Carrying a lower bound's operators from one geometry to the next: 7 electrons in 6 orbitals of Cl···Cl···NO with Cl1 4.22 Å from Cl2 and 1.77 Å from N

The reacting complex Cl···Cl···NO, with Cl1 4.22 Å from Cl2 and 1.77 Å from N, in a straight line. It lies in the xy plane. Bond lengths in Å: N–O 1.20. We keep 7 electrons in 6 atom-centred combinations of ROHF/6-31G orbitals of the doublet, and freeze the other 42. They are 1 = sp(Cl1→N), 2 = sp(N→Cl1), 3 = pz(N), 4 = pz(O), 5 = p(O), 6 = p(Cl2).

Let a_p and b_p remove an up and a down electron from orbital p, and E_pq = a_p†a_q + b_p†b_q. Then H = Σ h_pq E_pq + ½ Σ (pq|rs) (E_pq E_rs − δ_qr E_ps) is defined by these rounded integrals, with h_pq = h_qp and (pq|rs) = (qp|rs) = (rs|pq). Any others are set to zero. That can drop small repulsion integrals, apart from their mean field, which we add to h. With that and the rounding, this H is only a model of the active space. Energies are in millihartree.
h11 = −2190, h22 = −3007, h33 = −2792, h44 = −3200, h55 = −3221, h66 = −1123, h12 = −304, h15 = 11, h16 = 6, h25 = 129, h26 = −1, h34 = −135
(11|11) = 606, (11|22) = 393, (11|33) = 329, (11|44) = 229, (11|55) = 230, (11|66) = 127, (22|22) = 848, (22|33) = 696, (22|44) = 372, (22|55) = 377, (22|66) = 93, (33|33) = 740, (33|44) = 376, (33|55) = 369, (33|66) = 90, (44|44) = 805, (44|55) = 735, (44|66) = 82, (55|55) = 829, (55|66) = 82, (66|66) = 543
(12|12) = 12, (13|13) = 2, (23|23) = 51, (25|25) = 3, (34|34) = 4, (45|45) = 41
(11|12) = 23, (11|16) = 2, (11|25) = 3, (11|34) = −6, (22|12) = 6, (22|15) = −2, (22|25) = 12, (22|34) = −11, (33|12) = −6, (33|15) = −2, (33|25) = 5, (33|34) = −9, (44|15) = −4, (44|25) = 3, (44|34) = −8, (55|15) = −5, (55|25) = 4, (55|34) = −8, (66|12) = −2, (66|16) = 2, (66|26) = −2
(23|24) = −2, (23|45) = −3, (25|34) = −2

E₀ is the lowest energy of this finite-basis H for 7 electrons with total spin 1/2. ⟨H⟩ is linear in the moments γ_pq = ⟨E_pq⟩ and Γ(pq|rs) = ⟨E_pq E_rs⟩ − δ_qr γ_ps, the spin-free one- and two-electron reduced density matrices (RDMs). As H is real, we can take the state to be real, with γ_pq = γ_qp and Γ(pq|rs) = Γ(rs|pq) = Γ(qp|sr). Minimizing ⟨H⟩ over all values of the moments that meet a chosen set of necessary conditions is a semidefinite program, and gives a lower bound (the variational 2-RDM method, or bootstrap).

Our operators are the excitations E_pq, the triplet excitations M_pq = √6 b_p†a_q, the singlet pairs S_pq = b_q a_p + b_p a_q, the triplet pairs T_pq = √6 a_q a_p, the hole pairs S† and T†, and c_p = √2 a_p and c†. The square roots only clear fractions. Averaging a state over all directions of its spin leaves γ and Γ unchanged, so we always do so, for trial states too. Then γ and Γ determine the averages of our operators' products. Normal ordering gives
⟨E_pq†E_rs⟩ = δ_pr γ_qs + Γ(qp|rs)
⟨M_pq†M_rs⟩ = 3δ_pr γ_qs − Γ(qp|rs) − 2Γ(qs|rp)
⟨S_pq†S_rs⟩ = Γ(pr|qs) + Γ(ps|qr)
⟨T_pq†T_rs⟩ = Γ(pr|qs) − Γ(ps|qr)
For holes, add 2δ_pq w_rs + 2δ_rs w_pq − δ_ps w_rq − δ_rq w_ps to each Γ(pq|rs), where w = δ − γ.

The N-representability conditions that we impose are:
- Sum rules, two for the number of electrons and one for the total spin: Σ γ_pp = 7, Σ_r Γ(pq|rr) = 6γ_pq and Σ Γ(pq|qp) = −12.
- Box bounds: 0 ≤ γ_pp ≤ 2, 0 ≤ Γ(pp|qq) ≤ 4, and any other γ is within ±1 and Γ within ±2.
- ⟨A†A⟩ ≥ 0 for each single operator A above.
- The square O†O has ⟨O†O⟩ ≥ 0 for every real combination O of the operators in a chosen basis, so that their moment matrix ⟨A†B⟩ is positive semidefinite. It has a block for each type of operator, and the constant 1 counts as type E. Complete blocks give the P (S, T), Q (S†, T†) and G (E, M) conditions.

This H is small enough to diagonalize, so we do that first. To make a trial state, we take the main kets of the exact lowest state, and optimize and round their amplitudes. This trial state, which we don't normalize, gives an upper bound. In its kets, pq creates the singlet pair a_p†b_q† + a_q†b_p†, pp creates a_p†b_p†, and a lone p creates a_p†.
ψ = 50|12 34 55 6⟩ + 40|11 34 55 6⟩ + 35|12 44 55 6⟩ + 34|22 34 55 6⟩ + 28|22 44 55 6⟩ + 25|11 44 55 6⟩ + 24|12 33 55 6⟩ + 23|11 33 55 6⟩ + 22|15 22 44 6⟩ − 17|11 25 44 6⟩ + 15|15 22 34 6⟩ + 15|22 33 55 6⟩ − 14|11 25 34 6⟩ + 5|11 22 44 6⟩ − 5|11 25 33 6⟩ + 5|15 22 33 6⟩ + 3|14 23 55 6⟩ + 2|11 22 34 6⟩
Its energy is U ≈ −12325.683, and its correlation energy, counted from the determinant of its most occupied natural orbitals, is 83. The orbitals hold 1.10, 1.04, 0.86, 1.14, 1.86 and 1.00 electrons. By the gap we mean U minus the lower bound, and by a gain or loss a rise or fall of the lower bound. We also solve with complete blocks beforehand, and use that bound and E₀ to judge our progress and decide when to stop.

We start from 36 operators, and add 10 by a quick search that, after each solve, takes the candidate with the highest estimated gain per operator. That gives this basis:
Complete blocks: M
Block E: 1, E11, E12, E22, E33, E34, E43, E44, E55, E66
The bound is then −12418.2.

At each step we look for single operators or small groups that would rule out the current minimizer, and shortlist them, mainly by cheap estimates that use ψ. We try each candidate by solving again, and keep the one that raises the bound most per operator. Those that we show or work through are picked afterwards: the winner, and a sample that favours large gains and violations. Choices are made before rounding, and ties or very near ties are broken arbitrarily. Gains, losses and computed bounds follow from the rounded gaps, so a very small gain or loss shows as zero. Moments, matrix entries, weights and other diagnostics are each rounded from unrounded values, so they can disagree in the last digits, or show as zero when small. Numbers are computed in floating point unless they are called proved. Proved bounds are rounded outwards, and the windows between them come from the printed numbers, as do percentages. By the minimizer we mean the optimal moments, taken near their analytic centre if they aren't unique.

The dual solution is a certificate: it writes ⟨H⟩ as the bound plus nonnegative terms, such as weighted squares. A term's slack is its value in ψ, so the slacks add up to the gap and show where the bound, or ψ, falls short. In a tight certificate, an operator's square can therefore have a large weight only if the operator nearly annihilates ψ. A certificate's split into squares isn't unique, so squares that we quote in different places can come from different splits. If a square averages to −v at the minimizer, forcing it up to zero should raise the bound by about kv²/2, where k is its stiffness. A new operator often gains more than that, since it allows other squares too. One extra solve gives the stiffness of every square: 1/k = gᵀ(∇²Φ)⁻¹g, where g is the gradient of that average with respect to the independent moments, and Φ = −μ Σ log det is the interior-point solver's barrier, summed over the blocks and scalar inequalities, at the central path's point with μ = gap/200.

Step 1. The gap is 92.5. We try 18 candidates, and show 8.
Slack in each block or other part of the certificate, leaving out any that rounds to zero: single operators 2, E 47, M 44.
(a) The minimizer has Γ(11|22) = 1.03 (0.82 in ψ) and Γ(11|12) = 0.39 (0.51 in ψ; coefficient 46 in ⟨H⟩, counting every term with this moment). For A = E11, B = E21, C = E33 and D = E22,
⟨A†A⟩ = γ11 + Γ(11|11) = 1.41
⟨A†B⟩ = Γ(11|12) = 0.39, ⟨B†B⟩ = γ11 + Γ(12|21) = 1.31
⟨A†C⟩ = Γ(11|33) = 1.06, ⟨B†C⟩ = Γ(12|33) = 0.82, ⟨C†C⟩ = γ33 + Γ(33|33) = 1.00
⟨A†D⟩ = Γ(11|22) = 1.03, ⟨B†D⟩ = γ12 + Γ(12|22) = 1.23, ⟨C†D⟩ = Γ(22|33) = 0.80, ⟨D†D⟩ = γ22 + Γ(22|22) = 1.48
So O = A + B − C − 0.9D has ⟨O†O⟩ = −0.69, against 0.44 in ψ.
Adding E21 would give the enlarged matrix the lowest eigenvalue −0.26, whose eigenvector's square has stiffness 560, which suggests a gain of 19. It gains 31.0.
(b) The minimizer has Γ(23|32) = −0.60 (−0.45 in ψ; coefficient 51 in ⟨H⟩), Γ(13|31) = −0.58 (−0.44 in ψ; coefficient 2 in ⟨H⟩), Γ(13|32) = −0.45 (−0.40 in ψ; coefficient 0 in ⟨H⟩) and γ33 = 0.86. For O = E13 + E23,
⟨O†O⟩ = [γ33 + Γ(13|31)] + [γ33 + Γ(23|32)] + 2Γ(13|32) = 0.28 + 0.26 − 0.90 = −0.36, against 0.029 in ψ.
Adding E13 and E23 would give eigenvalue −0.18 and stiffness 210, so we expect 3.4. They gain 4.1, though neither helps alone.
(c) The minimizer has Γ(16|62) = −0.25 (−0.45 in ψ; coefficient 0 in ⟨H⟩) and Γ(12|66) = 0.73 (0.89 in ψ; coefficient −4 in ⟨H⟩). For A = T16† and B = T26†,
⟨A†A⟩ = 6 − 3γ11 − 3γ66 + Γ(11|66) − Γ(16|61) = 1.01
⟨A†B⟩ = −3γ12 + Γ(12|66) − Γ(16|62) = −1.41, ⟨B†B⟩ = 6 − 3γ22 − 3γ66 + Γ(22|66) − Γ(26|62) = 1.44
So O = A + 0.9B has ⟨O†O⟩ = −0.36, against 0.10 in ψ.
Adding T16† and T26† would give eigenvalue −0.21 and stiffness 150, so we expect 3.3. They gain 2.8.
Gains from other candidates: E16 → 0.8; E51 → 5.9; E61 → 0.6; S11† and S12† → 19.5; S11† and S22† → 8.1.
We keep E21, which moves an electron from sp(Cl1→N) to sp(N→Cl1). The operator E21 − E22 takes an electron from the antibonding combination of sp(Cl1→N) and sp(N→Cl1), φ1 − φ2 (where φ_p is orbital p), which holds only 0.18 electrons. So its square averages to only 0.28 in ψ, against 1.5 for E21 alone. The new certificate has E21 in the square of E22 + 0.84 E33 − 0.5 E21 − 3.17 + …, with weight 125.

Step 2. The gap is 61.5. We try 16 candidates, and show 10.
Slack by part: single operators 2, E 20, M 40.
Terms with most slack, taking at most one from each block: the square of E22 − 0.96 E44 + 0.75 E11 − 0.52 E55 + … with weight 129 has 15; the square of M12 + 0.99 M51 − 0.83 M11 − 0.5 M25 + … with weight 9.4 has 9.
(a) The minimizer has γ55 = 1.65 (1.86 in ψ) and Γ(11|25) = −0.71 (−0.49 in ψ; coefficient 6 in ⟨H⟩). For A = E22, B = E25, C = E55 and D = E11,
⟨A†A⟩ = γ22 + Γ(22|22) = 1.41
⟨A†B⟩ = γ25 + Γ(22|25) = −0.81, ⟨B†B⟩ = γ55 + Γ(25|52) = 0.86
⟨A†C⟩ = Γ(22|55) = 1.71, ⟨B†C⟩ = Γ(25|55) = −0.42, ⟨C†C⟩ = γ55 + Γ(55|55) = 2.96
⟨A†D⟩ = Γ(11|22) = 0.94, ⟨B†D⟩ = Γ(11|25) = −0.71, ⟨C†D⟩ = Γ(11|55) = 1.86, ⟨D†D⟩ = γ11 + Γ(11|11) = 1.57
So O = A + B − 0.9C + 0.8D has ⟨O†O⟩ = −0.58, against 0.21 in ψ.
Adding E25 would give eigenvalue −0.19 and stiffness 670, so we expect 12. It gains 21.2.
(b) The minimizer has Γ(23|23) = −0.20 (0.00 in ψ; coefficient 51 in ⟨H⟩), Γ(22|22) = 0.35, Γ(23|24) = 0.05, Γ(33|33) = 0.11, Γ(33|34) = 0.32, Γ(33|44) = 0.87 and Γ(34|43) = 0.44. For O = S33 + 0.5 S22 − 0.4 S34,
⟨O†O⟩ = 2Γ(33|33) + 0.5Γ(22|22) + 0.16[Γ(33|44) + Γ(34|43)] + 2Γ(23|23) − 1.6Γ(33|34) − 0.8Γ(23|24) = 0.22 + 0.18 + 0.21 − 0.40 − 0.51 − 0.04 = −0.34, against 0.24 in ψ.
Adding S22, S33 and S34 would give eigenvalue −0.25 and stiffness 170, so we expect 5.3. They gain 6.3.
Gains from other candidates: E26 → 0.4; E51 → 2.9; E56 → 0.3; E62 → 0.7; E65 → 0.4; S44† and S55† → 7.5; S44†, S55† and S66† → 7.5; T12 and T15 → 2.3.
We keep E25, which moves an electron from p(O) to sp(N→Cl1).

Step 3. The gap is 40.3. We try 15 candidates, and show 7.
Terms with most slack: the square of M54 − 0.78 M24 − 0.39 M45 − 0.37 M31 + … with weight 16 has 7; the square of E44 + 0.75 E55 − 0.67 E22 − 1.08 + … with weight 184 has 5.
(a) The minimizer has Γ(15|66) = 0.13 (0.33 in ψ; coefficient 0 in ⟨H⟩) and Γ(55|55) = 1.37 (1.72 in ψ). For A = E66, B = E51 and C = E55,
⟨A†A⟩ = γ66 + Γ(66|66) = 1.00
⟨A†B⟩ = Γ(15|66) = 0.13, ⟨B†B⟩ = γ11 + Γ(15|51) = 0.30
⟨A†C⟩ = Γ(55|66) = 1.69, ⟨B†C⟩ = γ15 + Γ(15|55) = 0.67, ⟨C†C⟩ = γ55 + Γ(55|55) = 3.05
So O = A + 0.9B − 0.7C has ⟨O†O⟩ = −0.24, against 0.11 in ψ.
Adding E51 would give eigenvalue −0.21 and stiffness 120, so we expect 2.6. It gains 4.5.
(b) The minimizer has Γ(25|44) = −0.69 (−0.43 in ψ; coefficient 6 in ⟨H⟩) and Γ(22|44) = 1.42 (1.24 in ψ). For A = E52, B = E22, C = E44 and D = E55,
⟨A†A⟩ = γ22 + Γ(25|52) = 0.37
⟨A†B⟩ = Γ(22|25) = −0.23, ⟨B†B⟩ = γ22 + Γ(22|22) = 1.46
⟨A†C⟩ = Γ(25|44) = −0.69, ⟨B†C⟩ = Γ(22|44) = 1.42, ⟨C†C⟩ = γ44 + Γ(44|44) = 1.92
⟨A†D⟩ = γ25 + Γ(25|55) = −0.88, ⟨B†D⟩ = Γ(22|55) = 1.71, ⟨C†D⟩ = Γ(44|55) = 1.98, ⟨D†D⟩ = γ55 + Γ(55|55) = 3.05
So O = A − 0.6B + 0.5C + 0.3D has ⟨O†O⟩ = −0.17, against 0.076 in ψ.
Adding E52 would give eigenvalue −0.13 and stiffness 480, so we expect 4.1. It gains 10.3.
Gains from other candidates: E62 → 0.6; S33 and S34 → 1.2; S11†, S44† and S55† → 5.5; S44† and S55† → 4.8; T12† and T15† → 1.7.
We keep E52, which moves an electron from sp(N→Cl1) to p(O).

In tables, O combines the new operators, and perhaps some already in the basis, so that its square has a negative average at the minimizer.

Steps 4 to 6, showing only what we keep:
step | gap | add | O | ⟨O†O⟩ | in ψ | gain
4 | 30.0 | E51 | E51 + 0.8 E66 − 0.5 E44 − 0.4 E21 | −0.34 | 0.086 | 3.5
5 | 26.46 | S44†, S55† | S55† + 0.6 S44† | −0.23 | 0.13 | 3.82
6 | 22.64 | E61 | E66 − 0.7 E33 + 0.5 E61 − 0.4 E43 | −0.15 | 0.17 | 0.95

Step 7. The gap is 21.69. We try 41 candidates, and show 4.
Slack by part: single operators 0.8, E 6.8, M 13.2, S† 0.9.
Terms with most slack: the square of M23 + 0.74 M13 − 0.54 M32 + 0.39 M42 + … with weight 13 has 4.0; the square of E22 + 0.53 E11 − 0.48 E44 − 0.9 + … with weight 246 has 3.1; the square of S55† + 0.14 S44† with weight 73 has 0.9.
The off-diagonal moments that lower the minimizer's energy most, relative to ψ, are γ25 = −0.377 (−0.344 in ψ; coefficient 258 in ⟨H⟩), Γ(23|23) = −0.16 (0.00 in ψ; coefficient 51 in ⟨H⟩), Γ(23|32) = −0.57 (−0.45 in ψ; coefficient 51 in ⟨H⟩) and γ16 = −0.08 (0.00 in ψ; coefficient 12 in ⟨H⟩).
Gains from some candidates: S11† → 0.08; S11†, S12† and S66† → 1.97; S66† → 0.02; T12, T25 and T34 → 0.28.
A larger group can help where its members can't. So when progress is slow, we may also add many of a block's operators at once, and repeatedly drop those that the certificate needs least. Of the groups along the way that are small enough for one step (never over 14) and keep over 15% of the gain that the pruning starts with, we take the one that gains most per operator. Blocks that are hardly violated or lack fewer than four operators are left out. A dash means that the operators added gain too little to be worth pruning, or that pruning left no such group.
block | lowest eigenvalue if complete | missing operators | gain from all | group left by pruning | its gain | per operator
E | −0.19 | 22 | 7.53 | E13, E23, E24, E31, E32, E41, E45, E53, E54 | 4.60 | 0.51
S | −0.48 | 21 | 5.00 | S12, S22, S25, S33, S34 | 3.66 | 0.73
S† | −0.50 | 19 | 9.42 | S11†, S12†, S22†, S33† | 5.04 | 1.26
T | −0.080 | 15 | 0.54 | – | – | –
T† | −0.32 | 15 | 2.31 | T12†, T25†, T34† | 1.21 | 0.40
We keep S11†, S12†, S22† and S33†.

Steps 8 to 11, showing only what we keep:
step | gap | add | O | ⟨O†O⟩ | in ψ | gain
8 | 16.65 | S34† | S55† + 0.5 S34† + 0.5 S44† + 0.4 S33† | −0.061 | 0.014 | 0.92
9 | 15.73 | S25† | S55† − 0.7 S25† + 0.3 S11† | −0.025 | 0.0025 | 0.65
10 | 15.08 | E16, E26 | E26 + 0.8 E16 + 0.7 E33 − 0.7 E66 | −0.33 | 0.20 | 1.29
11 | 13.79 | E15 | (no short one found with round coefficients and a sizeable violation) | – | – | 0.35

Step 12. The gap is 13.44. We try 32 candidates, and show 4.
Slack by part: single operators 1.1, E 4.9, M 6.1, S† 1.3.
Off the diagonal, the energy is lowered most by γ25 = −0.367 (−0.344 in ψ; coefficient 258 in ⟨H⟩), Γ(23|32) = −0.54 (−0.45 in ψ; coefficient 51 in ⟨H⟩) and Γ(23|23) = −0.07 (0.00 in ψ; coefficient 51 in ⟨H⟩).
Gains from some candidates: E14, E23 and E54 → 0.56; S13, S23 and S35 → 0.11; S66† → 0.02; T12†, T25† and T34† → 0.74.
We again try pruning whole blocks.
block | lowest eigenvalue if complete | missing operators | gain from all | group left by pruning | its gain | per operator
E | −0.11 | 19 | 3.48 | E13, E14, E23, E24, E31, E32, E45, E53, E54 | 2.69 | 0.30
S | −0.15 | 21 | 2.18 | S11, S12, S15, S22, S33, S34 | 1.52 | 0.25
S† | −0.25 | 13 | 1.52 | S14†, S24†, S45† | 1.10 | 0.37
T | −0.015 | 15 | 0.04 | – | – | –
T† | −0.16 | 15 | 1.79 | T13†, T23†, T24†, T35†, T45† | 1.12 | 0.22
We keep S14†, S24† and S45†.

Step 13. The gap is 12.34. We try 37 candidates, and show 7.
Terms with most slack: the square of E22 + 0.52 E11 − 0.5 E44 − 0.69 + … with weight 216 has 2.5; the square of M32 − 0.83 M31 + 0.63 M42 + 0.6 M24 + … with weight 7.4 has 1.4.
Gains from some candidates: E56 → 0.05; S12, S22, S33 and S34 → 0.86; S66† → 0.03; T12†, T25† and T34† → 0.56; T16†, T34† and T56† → 0.01; T24† and T45† → 0.21; T35† and T45† → 0.02.
We again try pruning whole blocks.
block | lowest eigenvalue if complete | missing operators | gain from all | group left by pruning | its gain | per operator
E | −0.11 | 19 | 2.97 | E14, E23, E31, E32, E35, E41, E42, E45, E53 | 2.11 | 0.23
S | −0.15 | 21 | 2.24 | S11, S12, S22, S33 | 1.12 | 0.28
S† | −0.25 | 10 | 0.42 | – | – | –
T | −0.0075 | 15 | 0.01 | – | – | –
T† | −0.19 | 15 | 2.77 | T13†, T23†, T24†, T35†, T45† | 2.21 | 0.44
We keep T13†, T23†, T24†, T35† and T45†.

With 24 operators added, the gap is 10.13. We stop here, and accept this gap against the 5.60 that complete blocks would leave. We try removing each operator in turn, and drop 11 that add little. We keep these, with a gap of 10.76:
Block E: 1, E11, E12, E16, E21, E22, E25, E26, E33, E34, E43, E44, E51, E52, E55, E61
Block M: all but M36, M46, M54, M56, M63, M64, M65 and M66
Block S†: S11†, S12†, S22†, S24†, S25†, S33†, S34†, S44†, S45†, S55†
Block T†: T13†, T23†, T24†, T35†, T45†

The sum-of-squares certificate for the conditions that we chose, rounded to rational numbers and verified in exact arithmetic, proves E₀ ≥ −12336.45. These are some of its main squares:
weight | operator | slack
631 | E22 + 0.73 E33 + 0.56 E11 − 3.74 + … | 1.0
384 | E44 + 0.68 E55 + 0.27 E33 − 2.69 + … | 1.0
150 | E33 + 0.38 E43 − 0.26 E34 − 0.72 + … | 0.9
57 | M22 + 0.64 M12 − 0.58 M21 − 0.29 M33 + … | 1.0
The operator M22 + M12 puts an electron into the bonding combination of sp(N→Cl1) and sp(Cl1→N), φ2 + φ1, which already holds 1.96 electrons. So its square averages to only 0.15 in ψ, against 1.8 for M22 alone.

With the trial state, we have proved −12336.45 ≤ E₀ ≤ −12325.68, a window of 10.77, or 13% of ψ's correlation energy. Our earlier diagonalization gave E₀ ≈ −12326.51, so the lower bound is off by 9.94 and the upper by 0.83.

The next geometry: 7 electrons in 6 orbitals of Cl···Cl···NO with Cl1 2.27 Å from Cl2 and 2.42 Å from N. The orbitals are now 1 = p(Cl1→Cl2), 2 = p(N), 3 = pz(N), 4 = pz(O), 5 = p(O), 6 = p(Cl2→Cl1). We number each geometry's orbitals to match the last as well as we can, by their names, integrals and mean-field density, and carry each operator over by those numbers. H now has these integrals:
h11 = −1860, h22 = −2689, h33 = −2686, h44 = −3146, h55 = −3152, h66 = −1471, h12 = −49, h15 = 6, h16 = −142, h25 = −156, h26 = −3, h34 = −122, h56 = 2
(11|11) = 571, (11|22) = 229, (11|33) = 219, (11|44) = 169, (11|55) = 172, (11|66) = 285, (22|22) = 744, (22|33) = 669, (22|44) = 369, (22|55) = 374, (22|66) = 122, (33|33) = 748, (33|44) = 379, (33|55) = 370, (33|66) = 121, (44|44) = 819, (44|55) = 736, (44|66) = 105, (55|55) = 819, (55|66) = 106, (66|66) = 559
(12|12) = 2, (16|16) = 6, (23|23) = 39, (25|25) = 3, (34|34) = 4, (45|45) = 41
(11|12) = −2, (11|16) = 8, (22|12) = −8, (22|16) = −8, (22|25) = −3, (22|26) = 5, (22|34) = −11, (33|12) = −8, (33|16) = −8, (33|25) = −2, (33|26) = 4, (33|34) = −13, (44|12) = −2, (44|16) = −3, (44|25) = −3, (44|26) = 2, (44|34) = −15, (55|12) = −2, (55|16) = −3, (55|25) = −4, (55|34) = −13, (66|12) = −2, (66|16) = 9, (66|26) = 2
(23|45) = 3, (25|34) = 2

As before, we first diagonalize H, solve with complete blocks, and make a trial state:
ψ = 50|16 34 55 2⟩ − 37|16 22 44 5⟩ + 37|16 44 55 2⟩ + 35|34 55 66 2⟩ + 30|11 34 55 2⟩ − 26|22 44 66 5⟩ + 24|44 55 66 2⟩ − 23|11 22 44 5⟩ + 23|11 44 55 2⟩ − 23|16 22 34 5⟩ + 23|16 33 55 2⟩ − 17|22 34 66 5⟩ + 16|33 55 66 2⟩ − 14|11 22 34 5⟩ + 14|11 33 55 2⟩ − 10|11 34 55 6⟩ + 7|34 55 66 1⟩ − 6|11 44 55 6⟩ − 6|16 22 33 5⟩ + 5|11 26 44 5⟩ − 5|11 33 55 6⟩ − 5|12 44 66 5⟩ − 5|22 33 66 5⟩ − 4|11 22 33 5⟩ + 4|16 23 55 4⟩ − 4|22 34 55 6⟩ − 4|22 44 55 6⟩ + 4|33 55 66 1⟩ + 4|44 55 66 1⟩ − 3|11 25 34 6⟩ + 3|11 26 34 5⟩ − 3|12 34 66 5⟩ + 3|23 55 66 4⟩ − 2|11 25 44 6⟩ − 2|12 34 55 6⟩ − 2|22 34 55 1⟩ + 2|25 34 66 1⟩
Its energy is U ≈ −11719.752, and its correlation energy, counted from the determinant of its most occupied natural orbitals, is 97. The orbitals hold 0.98, 1.25, 0.77, 1.23, 1.72 and 1.04 electrons, each rounded separately.

With the same 59 operators, the bound is −11791.6 and the gap is 71.8. This is what removing some of them would lose, for the last H and for this one:
operator | loss before | loss now
E25 | 8.22 | 7.4
E51 | 4.82 | 0.6
M12 | 6.95 | 3.3
M14 | 0.54 | 0.2
M31 | 5.10 | 0.5
T35† | 2.35 | 2.8

Step 1. The gap is 71.8. We try 30 candidates, and show 13.
Terms with most slack: the square of E22 + 0.86 E55 + 0.66 E44 − 3.51 + … with weight 205 has 18; the square of M22 − 0.86 M44 − 0.8 M33 + 0.76 M55 + … with weight 10 has 14.
(a) The minimizer has Γ(34|55) = 1.04 (1.48 in ψ; coefficient −26 in ⟨H⟩) and Γ(25|44) = 0.95 (0.54 in ψ; coefficient −6 in ⟨H⟩). For A = S35†, B = S45† and C = S24†,
⟨A†A⟩ = 2 − γ33 − γ55 + Γ(33|55) + Γ(35|53) = 0.21
⟨A†B⟩ = −γ34 + Γ(34|55) + Γ(35|54) = −0.084, ⟨B†B⟩ = 2 − γ44 − γ55 + Γ(44|55) + Γ(45|54) = 0.01
⟨A†C⟩ = Γ(23|45) + Γ(25|43) = 0.220, ⟨B†C⟩ = −γ25 + Γ(24|45) + Γ(25|44) = −0.048, ⟨C†C⟩ = 2 − γ22 − γ44 + Γ(22|44) + Γ(24|42) = 0.20
So O = A + B − 0.7C has ⟨O†O⟩ = −0.091, against 0.071 in ψ.
Adding S35† would give eigenvalue −0.036 and stiffness 460, so we expect 0.3. It gains 0.4.
(b) The minimizer has Γ(36|64) = 0 (−0.44 in ψ; coefficient 0 in ⟨H⟩) and Γ(33|44) = 1.08 (0.64 in ψ). For A = M43, B = M66, C = M16 and D = M33,
⟨A†A⟩ = 3γ33 − 2Γ(33|44) − Γ(34|43) = 0.75
⟨A†B⟩ = −Γ(34|66) − 2Γ(36|64) = −0.75, ⟨B†B⟩ = 3γ66 − 3Γ(66|66) = 2.16
⟨A†C⟩ = −2Γ(14|36) − Γ(16|34) = −0.13, ⟨B†C⟩ = −3Γ(16|66) = −1.45, ⟨C†C⟩ = 3γ66 − 2Γ(11|66) − Γ(16|61) = 1.01
⟨A†D⟩ = −3Γ(33|34) = −1.20, ⟨B†D⟩ = −Γ(33|66) − 2Γ(36|63) = −0.88, ⟨C†D⟩ = −2Γ(13|36) − Γ(16|33) = 0.17, ⟨D†D⟩ = 3γ33 − 3Γ(33|33) = 2.18
So O = A + 0.8B + 0.7C + 0.6D has ⟨O†O⟩ = −1.7, against 0.30 in ψ.
Adding M66 would give eigenvalue −1.5 and stiffness 0.065, so we expect 0.1. It gains 4.3.
Gains from other candidates: E23, E24 and E32 → 10.4; E62 → 3.1; M46 → 0.0; M56 → 0.0; M63 → 0.0; S22, S33 and S34 → 9.3; S16† → 4.0; S23† → 1.0; S56† → 0.1; S66† → 0.1; T46† → 0.0.
We keep M66, which flips the spin in p(Cl2→Cl1). The operator M66 + M16 puts an electron into the bonding combination of p(Cl2→Cl1) and p(Cl1→Cl2), φ6 + φ1, which already holds 1.91 electrons. So its square averages to only 0.22 in ψ, against 2.1 for M66 alone. The new certificate has M66 in the square of M66 + 0.79 M16 − 0.4 M61 + 0.3 M11 + …, with weight 15.

Step 2. The gap is 67.5. We try 30 candidates, and show 9.
add | lowest eigenvector of the enlarged matrix | eigenvalue −v | eigenvector's square in ψ | k | kv²/2 | gain
E23, E24, E32 | 0.7 E23 − 0.5 E24 + 0.5 E32 | −0.44 | 0.20 | 130 | 13 | 9.1
E62 | 0.6 E62 + 0.5 E52 − 0.3 E55 + 0.3 E12 + … | −0.47 | 0.15 | 9.4 | 1.0 | 2.4
E65 | 0.7 E22 − 0.4 E65 − 0.3 E44 − 0.3 E25 + … | −0.24 | 0.29 | 1.6 | <0.1 | 0.6
M56 | 0.7 M56 − 0.4 M22 − 0.4 M66 − 0.3 M55 + … | −0.93 | 0.39 | 0.073 | <0.1 | 0.7
M65 | 0.6 M65 − 0.4 M22 − 0.4 M66 − 0.3 M55 + … | −0.74 | 0.50 | 0.094 | <0.1 | 0.0
S22, S33, S34 | 0.7 S33 + 0.5 S22 − 0.5 S34 | −0.48 | 0.35 | 130 | 15 | 8.6
S23, S24 | 0.9 S23 − 0.5 S24 | −0.31 | 0.057 | 160 | 7.7 | 6.5
S23† | 0.7 S23† + 0.5 S45† + 0.5 S24† | −0.063 | 0.074 | 420 | 0.8 | 0.8
T25†, T26† | 0.8 T25† − 0.5 T26† | −0.75 | 0.23 | 7.3 | 2.1 | 1.7
We keep S23 and S24. The operator S24 − 1.3 S23 takes an electron from the antibonding combination of pz(O) and pz(N), φ4 − 1.3φ3, which holds only 0.12 electrons. So its square averages to only 0.17 in ψ, against 0.87 for S24 alone. The new certificate has S24 in the square of S23 − 0.42 S24, with weight 26, and its cross terms with S24 supply all of the coefficient −22 of Γ(22|34) in ⟨H⟩.

Step 3. The gap is 61.0. We try 30 candidates, and show 10.
Slack by part: single operators 1, E 29, M 22, S 3, S† 5, T† 1.
(a) The minimizer has Γ(25|62) = −0.59 (−0.05 in ψ; coefficient 0 in ⟨H⟩) and γ25 = 0.67 (0.41 in ψ; coefficient −312 in ⟨H⟩). For A = S22†, B = S26†, C = S12† and D = S25†,
⟨A†A⟩ = 4 − 4γ22 + 2Γ(22|22) = 0.61
⟨A†B⟩ = −2γ26 + 2Γ(22|26) = −0.11, ⟨B†B⟩ = 2 − γ22 − γ66 + Γ(22|66) + Γ(26|62) = 0.55
⟨A†C⟩ = −2γ12 + 2Γ(12|22) = −0.26, ⟨B†C⟩ = −γ16 + Γ(12|26) + Γ(16|22) = −0.53, ⟨C†C⟩ = 2 − γ11 − γ22 + Γ(11|22) + Γ(12|21) = 0.70
⟨A†D⟩ = −2γ25 + 2Γ(22|25) = −0.54, ⟨B†D⟩ = −γ56 + Γ(22|56) + Γ(25|62) = −0.16, ⟨C†D⟩ = −γ15 + Γ(12|25) + Γ(15|22) = 0.23, ⟨D†D⟩ = 2 − γ22 − γ55 + Γ(22|55) + Γ(25|52) = 0.63
So O = A + B + 0.8C + 0.7D has ⟨O†O⟩ = −0.29, against 0.10 in ψ.
Adding S26† would give eigenvalue −0.14 and stiffness 0.51, so we expect less than 0.1. It gains 0.5.
(b) The minimizer has γ11 = 1.08 (0.98 in ψ) and Γ(13|13) = 0.15 (0.00 in ψ; coefficient 0 in ⟨H⟩). For A = S11†, B = S16† and C = S33†,
⟨A†A⟩ = 4 − 4γ11 + 2Γ(11|11) = 0.40
⟨A†B⟩ = −2γ16 + 2Γ(11|16) = −0.72, ⟨B†B⟩ = 2 − γ11 − γ66 + Γ(11|66) + Γ(16|61) = 1.17
⟨A†C⟩ = 2Γ(13|13) = 0.31, ⟨B†C⟩ = 2Γ(13|63) = 0, ⟨C†C⟩ = 4 − 4γ33 + 2Γ(33|33) = 0.59
So O = A + 0.6B − 0.4C has ⟨O†O⟩ = −0.20, against 0.21 in ψ.
Adding S16† would give eigenvalue −0.17 and stiffness 0.33, so we expect less than 0.1. It gains 3.2.
Gains from other candidates: E62 → 2.6; M36 → 0.0; M46 → 0.3; M56 → 1.0; M65 → 0.1; S22, S25 and S33 → 4.9; S35 → 1.0; T12†, T25† and T26† → 1.6.
We keep S16†, which puts a singlet pair into p(Cl1→Cl2) and p(Cl2→Cl1). The operator S16† + S11† puts an electron into the bonding combination of p(Cl2→Cl1) and p(Cl1→Cl2), φ6 + φ1, which already holds 1.91 electrons. So its square averages to only 0.14 in ψ, against 1.4 for S16† alone. The new certificate has S16† in the square of S11† + 0.58 S16† + 0.14 S12† + 0.05 S22†, with weight 68, and its cross terms with S16† supply −158 of the coefficient −284 of γ16 in ⟨H⟩.

Steps 4 to 7, showing only what we keep:
step | gap | add | O | ⟨O†O⟩ | in ψ | gain
4 | 57.8 | E62 | E52 + E62 − 0.6 E51 − 0.5 E55 | −0.85 | 0.90 | 2.7
5 | 55.1 | S66† | S66† + 0.7 S16† − 0.7 S44† | −0.21 | 0.13 | 2.5
6 | 52.6 | S22, S33, S34 | S33 + 0.7 S22 − 0.7 S34 | −0.75 | 0.63 | 7.1
7 | 45.5 | S44 | S34 − 0.9 S33 − 0.5 S44 | −0.38 | 0.048 | 4.9

With 10 operators added, the gap is 40.6. We stop here to keep the program small. We try removing each operator in turn, and drop 11 that add little. We keep these, with a gap of 42.9:
Block E: 1, E11, E12, E16, E21, E22, E25, E26, E33, E34, E43, E44, E52, E55, E61, E62
Block M: all but M13, M14, M24, M31, M32, M35, M36, M41, M46, M54, M56, M63, M64 and M65
Block S: S22, S23, S24, S33, S34, S44
Block S†: S11†, S16†, S22†, S24†, S25†, S33†, S34†, S44†, S45†, S55†, S66†
Block T†: T23†, T24†, T45†

The sum-of-squares certificate for the conditions that we chose, rounded to rational numbers and verified in exact arithmetic, proves E₀ ≥ −11762.7. These are some of its main squares:
weight | operator | slack
445 | E22 + 0.85 E33 + 0.56 E55 − 3.71 + … | 5.6
293 | E44 + 0.91 E55 − 0.31 E52 − 2.71 + … | 6.5
73 | S66† + 0.79 S16† + 0.29 S11† + … | 0.2
20 | M16 + 0.88 M66 + 0.52 M11 + 0.45 M61 + … | 1.1
The sum E22 + E55 counts the electrons in p(N) and p(O) together, and that number fluctuates much less than its parts: its variance is 0.028 in ψ, against 0.22 for E22 alone.

With the trial state, we have proved −11762.7 ≤ E₀ ≤ −11719.7, a window of 43.0, or 44% of ψ's correlation energy. Our earlier diagonalization gave E₀ ≈ −11723.7, so the lower bound is off by 39.0 and the upper by 4.0.

Here is a summary, with the gap that each H has if we give it the final basis, or complete blocks:
Cl1–Cl2 minus Cl1–N in Å | gap at first | added | dropped | kept | gap then | with the final basis | with complete blocks
2.45 | 92.5 | 24 | 11 | 59 | 10.76 | 32.7 | 5.60
−0.15 | 71.8 | 10 | 11 | 58 | 42.9 | 42.9 | 17.85